Delsarte–Yudin bounds for 24 particles on the sphere S² with the soft-core repulsion 1/(1 + (r/1.5)³)

N = 24 classical particles lie on the unit sphere in ℝ³, and r is the chord between two. The energy E sums 1/(1 + (r/1.5)³) over all 276 pairs, and E₀ is its minimum. Particles may coincide.

Bounds, including those on the energy's second difference in N, are rounded outwards (lower ones down, upper ones up). Gaps and the slack on the trial come from the printed bounds.

Write 1/(1 + (r/1.5)³) as f(t), with t = x·y = 1 − r²/2. The zonal polynomials of S² are P₁ = t, P₂ = (3t² − 1)/2, P₃ = (5t³ − 3t)/2, P₄ = (35t⁴ − 30t² + 3)/8, P₅ = (63t⁵ − 70t³ + 15t)/8, … By the addition theorem, each structure factor S_k = 1 + (1/12) Σ_pairs P_k(t) is a sum of squares. For h = Σ c_k P_k,
E = 288 c₀ − 12 h(1) + Σ_pairs (f − h) + 12 Σ_(k≥1) c_k S_k,
so E₀ ≥ 288 c₀ − 12 h(1) if h ≤ f and c₁, c₂, … ≥ 0. Numerically f = 0.589 + 0.371 P₁ + 0.0796 P₂ − 0.00945 P₃ − 0.0159 P₄ − 0.00828 P₅ − 0.00324 P₆ + … The negative P₃ term rules out h = f.

Linear programs find h, and interval arithmetic proves h ≤ f. The dual optimum (uncertified) gives a particle w partners at each contact point t, and its first negative S_k shows the least degree worth trying next.
degree | t (w) with w ≥ 0.01 | f(t) | lower bound | next S_k ≤ −0.002 (k ≤ 30) | seconds
1 | −0.043 (23) | 0.528 | 145.77 | S₂ = −10 | 0.06
2 | −1 (1.4), −0.245 (17), 1 (4.6) | 0.297, 0.462, 1 | 154.2722 | S₅ = −1.6 | 0.03
5 | −0.895 (1.4), −0.263 (16.9), 1 (4.7) | 0.314, 0.457, 1 | 154.2980 | – | 0.07

The best of 300 descents puts the particles on 4 sites, to within r = 0.02: 4 sites holding 6. Pairs of sites lie at t = −1/3 (×6). Its S_k start 0, 0, 13, 6.2, 0, 9.5. Its verified energy gives 154.2980 ≤ E₀ ≤ 154.3122. Random positions average 162.546, so the correlation energy (the amount that the upper bound saves) is 8.234. Relative to the correlation energy, the gap is 104% at degree 1, 0.49% at 2 and 0.17% at 5.

A short certificate is exactly
h = 0.577421 + 0.3501 P₁ + 0.07077 P₂ + 0.0017 P₅,
with h ≤ f proved on 24 subintervals. It has h(1) = 0.999991 against f(1) = 1, so E₀ ≥ 154.2973. Its slack on the trial is 0.0149. From unrounded values, the S_k supply under 0.1% of that. The table shares out the rest, assigning the trial's pairs to the nearest local minimum of f − h.
t | P₁, P₂, P₅ | f | h | pairs | share of slack
−0.895 | −0.895, 0.702, 0.073 | 0.313856 | 0.313853 | 0 | 0%
−0.263 | −0.263, −0.396, −0.344 | 0.456719 | 0.456718 | 216 | 96.4%
1 | 1, 1, 1 | 1.000000 | 0.999991 | 60 | 3.6%

The same h gives E₀ ≥ 0.2887105N² − 0.4999955N for every N.
N | lower | trial's sites × occupancy | upper
22 | 128.735 | 2×6 + 2×5 | 128.915
23 | 141.227 | 3×6 + 1×5 | 141.362
24 | 154.2973 | 4×6 | 154.3122
25 | 167.944 | 1×7 + 3×6 | 168.089
26 | 182.168 | 2×7 + 2×6 | 182.352
With the best bounds for 24, this puts E₀(25) − 2E₀(24) + E₀(23) between 0.54 and 0.86.

Must particles come close? If all pairs have r ≥ r₀, h ≤ f is only needed there, and degree 30 gives E ≥ 154.3045 for r₀ = 0.02 and E ≥ 154.3374 for r₀ = 0.05. The last exceeds the upper bound, so every ground state has a pair with r < 0.05.